Glauber dynamics of a lattice gas on the square–octagon lattice

Every site of the square–octagon lattice (each site has 2 square bonds and 1 linking bond) has a particle (●) or none (○). A configuration's weight has a factor 3/2 per square bond with both ends occupied and 0 per linking bond with both ends occupied. At rate 1 each site is redrawn given the rest. Bound the generator's least nonzero decay rate Δ, for all large periodic systems whose sides are multiples of 6 cells.

All bounds and ranges are rounded outwards (lower limits down, upper ones up). The percentage width comes from the printed bounds.

Dobrushin's bound. A one-site difference between two coupled copies heals at rate 1. It spreads to a neighbour no faster than its influence, the total variation by which it changes that neighbour's law. So Δ ≥ 1 − Σ influence. Throughout, outside neighbours are treated as independent, even if shared or adjacent, which only adds cases. A site's law, as one neighbour (the partner) changes, with one row for each value of its odds:
other neighbours | odds ●:○ without the partner | P(●) if the partner is ●, ○ | influence
square bond:
square ●, linking ● | 0:1 | 0, 0 | 0
square ●, linking ○ | 3:2 | 9/13, 3/5 | 6/65
square ○, linking ○ | 1:1 | 3/5, 1/2 | 1/10
linking bond:
square ●● | 9:4 | 0, 9/13 | 9/13
square ●○ | 3:2 | 0, 3/5 | 3/5
square ○○ | 1:1 | 0, 1/2 | 1/2
Here 1 − (2·0.1 + 1·9/13) gives Δ ≥ 7/65.

Pairs. Minus the generator is a sum H of projectors hₓ = 1 − (conditional average over site x), which commute unless adjacent, so H² ≥ H + Σ{h,h′} over bonds. Also {h,h′} ≥ −c(h + h′), with c the two sites' maximal correlation given the rest. The largest distinct values:
bond | their odds without each other | joint weights | c²
square | 1:1, 1:1 | [[3,2], [2,2]] | 2²/(5·4·5·4) = 1/100
linking | 9:4, 9:4 | [[0,9], [9,4]] | 81²/(9·13·9·13) = 81/169
So the largest c on each bond equals the largest influence, and this gains nothing on Dobrushin.

The coefficient of h may depend on the other sites, which h leaves alone. An exact check shows {h,h′} + ah + a′h′ ≥ 0 with these a, listed by the site's odds without its partner, for partner ●, ○ (a dash where h vanishes):
square bond: 3:2 → 0.06, 0.16; 1:1 → 0.06, 0.16
linking bond: 9:4 → –, 0.7; 3:2 → –, 0.61; 1:1 → –, 0.51
Over its bonds, a site's a add up to 2·0.06 + 0.7 = 0.82 amid square ●●, linking ○; 0.16 + 0.06 + 0.61 = 0.83 amid square ●○, linking ○; 2·0.16 + 0.51 = 0.83 amid square ○○, linking ○. The largest possible sum is 0.83, so Δ ≥ 0.17.

Clusters. A semidefinite program shares the products in H² among the bonds and the connected sets of k sites, so that each set's Σb{h,h′} + Σah is ≥ 0 for every boundary. Then Δ ≥ 1 − Σa, summed over the sets that contain a site.
k | shapes | boundary cases | Δ ≥ (each a constant) | Δ ≥ (each a depends on the neighbours) | unknowns in the latter | seconds
2 | 2 | 11 | 0.107 | 0.188 | 7 | 0.01
3 | 2 | 40 | 0.183 | 0.272 | 30 | 0.03
4 | 5 | 112 | 0.233 | 0.288 | 70 | 0.2
5 | 6 | 305 | 0.247 | 0.290 | 152 | 2
Without the positive products of non-neighbours, k = 5 gives 0.225.

Upper bound. Δ ≤ ⟨H²⟩/⟨H⟩ for any test function. Take Σεₓuₓ, with u = 1, 0 on ●, ○ and ε changing sign across linking bonds only. With dₓ = hₓuₓ, the ratio is 1 + 2Σ_bonds Re(ε*ε′)⟨dd′⟩/Σ_sites |ε|²⟨d²⟩. Each average lies between its extremes over all boundary conditions of a surrounding patch:
patch | ⟨d²⟩ | ⟨dd′⟩ square | ⟨dd′⟩ linking | Δ ≤
6 sites (0.01 s) | 0.119 to 0.169 | −0.0116 to −0.0059 | 0.0833 to 0.0872 | 0.438
10 sites (0.02 s) | 0.14 to 0.169 | −0.0116 to −0.0069 | 0.0841 to 0.0865 | 0.421
14 sites (0.03 s) | 0.145 to 0.163 | −0.0116 to −0.008 | 0.0855 to 0.0862 | 0.378
20 sites (0.8 s) | 0.149 to 0.156 | −0.0103 to −0.0088 | 0.0857 to 0.0861 | 0.338
Per cell, the last is 1 + (−8·0.0088 − 4·0.0857)/(4·0.156). So 0.290 ≤ Δ ≤ 0.338, a width of 14% of the upper bound.